Forces and potentials from energy bounds for ¹A′ and ³A′ in He₂H³⁺ (triangle with sides R and 3R/2 at 60°, R = 1.25 bohr)

Two electrons move in the continuum around fixed nuclei: He(1) is a distance R from He(2) and H is 3R/2 from it, at an angle of 60°, where R = 1.25. In atomic units Ĥ = h₁ + h₂ + 1/r₁₂, with h = −∇²/2 − 2/r_He(1) − 2/r_He(2) − 1/r_H. Energies omit the nuclear repulsion, 4/1.25 + 2/1.654 + 2/1.875 ≈ 5.476. The point group is Cs, with He(1) at (0.65, 0, 0), He(2) at (−0.43, −0.63, 0) and H at (−0.43, 1.25, 0). In each of the sectors ¹A′ (totally symmetric) and ³A′, the levels are E₀ ≤ E₁ ≤ …, with each multiplet counted once. What does an enclosure of E₀ prove about the exact state?

Bounds are rounded outwards (lower ones and ρ down, upper ones up), and the factor 2λ + 2c − s is rounded up. Relative widths come from the printed numbers.

Certified lower bounds on the levels of h include −4.575 (1a′), −3.323 (2a′), −2.540 (3a′) and −1.796 (4a′). Their sums bound the levels of Ĥ, as the repulsion is positive. Bazley's projection, 1/r₁₂ ≥ (Q r₁₂ Q)⁻¹ with Q spanned by the pairs of 22 orbitals, restores part of it:

sector | some low configurations without repulsion | Bazley's E₀ ≥ | Bazley's E₁ ≥
¹A′ | (1a′)² −9.150, 1a′ 2a′ −7.898, 1a′ 3a′ −7.115 | −8.131 | −6.767
³A′ | 1a′ 2a′ −7.898, 1a′ 3a′ −7.115, 1a′ 4a′ −6.371 | −7.202 | −6.532

A normalized ψ of K correlated Gaussians has λ = ⟨Ĥ⟩ and r = (Ĥ − λ)ψ. Even with half its kinetic energy, h is certified to stay above −6.7. So with T the electrons' kinetic energy and any s > 0, Ĥ + c ≥ (T + s)/2 for c = 13.4 + s/2. Given ρ ≤ E₁ and μ ≥ ⟨r|(Ĥ + c)⁻¹|r⟩, the weighted Temple inequality bounds λ − E₀ by ε = μ(ρ + c)/(ρ − λ). Where Bazley's bound on E₀ is closer, ε is the distance to that. The part χ of ψ orthogonal to the exact state lies above ρ and has ⟨χ|Ĥ − E₀|χ⟩ ≤ ε, so ‖χ‖² ≤ b = ε/(ρ − λ) and ⟨χ|T|χ⟩ ≤ τ = 2ε + (2λ + 2c − s)b. By hydrogen's inequality ⟨χ|1/r|χ⟩ ≤ ‖χ‖‖∇χ‖, its 1/r₁₂ is at most √(bτ), and its Σ1/r over both electrons twice that. For an operator A ≥ 0, √⟨A⟩ obeys the triangle inequality, so the exact mean lies between the two values (√⟨ψ|A|ψ⟩ ± √⟨χ|A|χ⟩)², once the larger is divided by 1 − b. Each step is rounded outwards, with μ covering the rounding of λ, and each ± has one more unit in its last digit for the rounding of the root before it.

¹A′ has ρ = −6.767, s = 2 and c = 14.4. Some smaller bases give:

K | λ | μ | ε | b | τ | √(T in ψ) ± √τ | exact T
32 | −8.0746 | 0.00444 | 0.0260 | 0.0199 | 0.265 | 1.928 ± 0.516 | [1.9, 6.1]
64 | −8.07615 | 0.000689 | 0.00402 | 0.00308 | 0.0409 | 1.929 ± 0.204 | [2.9, 4.6]
128 | −8.076378 | 7.46×10⁻⁵ | 0.000435 | 0.000333 | 0.00442 | 1.9287 ± 0.0666 | [3.46, 3.99]

At K = 256 (48 s), λ = −8.0764012 and μ = 9.82×10⁻⁶. Rounding up, ε = 0.0000573, b = 0.0000573/1.3094012 = 4.38×10⁻⁵, τ = 2·0.0000573 + 10.65·4.38×10⁻⁵ = 0.000582 and √(bτ) = 0.000160.

A | mean in ψ | its root ± √(bound in χ) | exact mean | relative width
T | 3.71996 | 1.9287 ± 0.0243 | [3.62, 3.82] | 5.4%
1/r₁₂ | 0.97846 | 0.9892 ± 0.0128 | [0.953, 1.005] | 5.3%
Σ1/r_He(1) | 2.93550 | 1.7133 ± 0.0180 | [2.87, 3.00] | 4.4%
Σ1/r_He(2) | 2.82998 | 1.6823 ± 0.0180 | [2.76, 2.90] | 4.9%
Σ1/r_H | 1.24386 | 1.1153 ± 0.0180 | [1.204, 1.285] | 6.5%

³A′ has ρ = −6.532, s = 2 and c = 14.4. Some smaller bases give:

K | λ | μ | ε | b | τ | √(T in ψ) ± √τ | exact T
32 | −7.1849 | 0.00372 | 0.0171 | 0.0262 | 0.361 | 2.208 ± 0.602 | [2.5, 8.2]
64 | −7.18630 | 0.000599 | 0.00721 | 0.0111 | 0.153 | 2.208 ± 0.393 | [3.2, 6.9]
128 | −7.186504 | 7.79×10⁻⁵ | 0.000937 | 0.00144 | 0.0198 | 2.208 ± 0.142 | [4.2, 5.6]

At K = 256 (47 s), λ = −7.186528 and μ = 1.11×10⁻⁵. Rounding up, ε = 0.000134, b = 0.000134/0.654528 = 0.000205, τ = 2·0.000134 + 12.43·0.000205 = 0.00282 and √(bτ) = 0.000761.

A | mean in ψ | its root ± √(bound in χ) | exact mean | relative width
T | 4.87468 | 2.2079 ± 0.0533 | [4.64, 5.12] | 9.8%
1/r₁₂ | 0.68813 | 0.8295 ± 0.0277 | [0.642, 0.735] | 14%
Σ1/r_He(1) | 2.87907 | 1.6968 ± 0.0392 | [2.74, 3.02] | 9.7%
Σ1/r_He(2) | 2.90747 | 1.7051 ± 0.0392 | [2.77, 3.05] | 9.6%
Σ1/r_H | 1.17625 | 1.0846 ± 0.0392 | [1.09, 1.27] | 15%

The total energy E is E₀ ∈ [λ − ε, λ] plus the centres' own [5.4761, 5.4762]. The virial theorem gives the force on a uniform stretch, −R dE/dR = E + ⟨T⟩:

state | E | E + ⟨T⟩ | dE/dR | the frame tends to
¹A′ | [−2.6004, −2.6002] | [1.0196, 1.2198] | [−0.98, −0.81] | expand
³A′ | [−1.7106, −1.7103] | [2.9294, 3.4097] | [−2.73, −2.34] | expand

The exact means are ordered (with overlapping ones in braces) as follows.
T: ¹A′ < ³A′
1/r₁₂: ³A′ < ¹A′
Σ1/r_He(1): {³A′, ¹A′}
Σ1/r_He(2): {¹A′, ³A′}
Σ1/r_H: {³A′, ¹A′}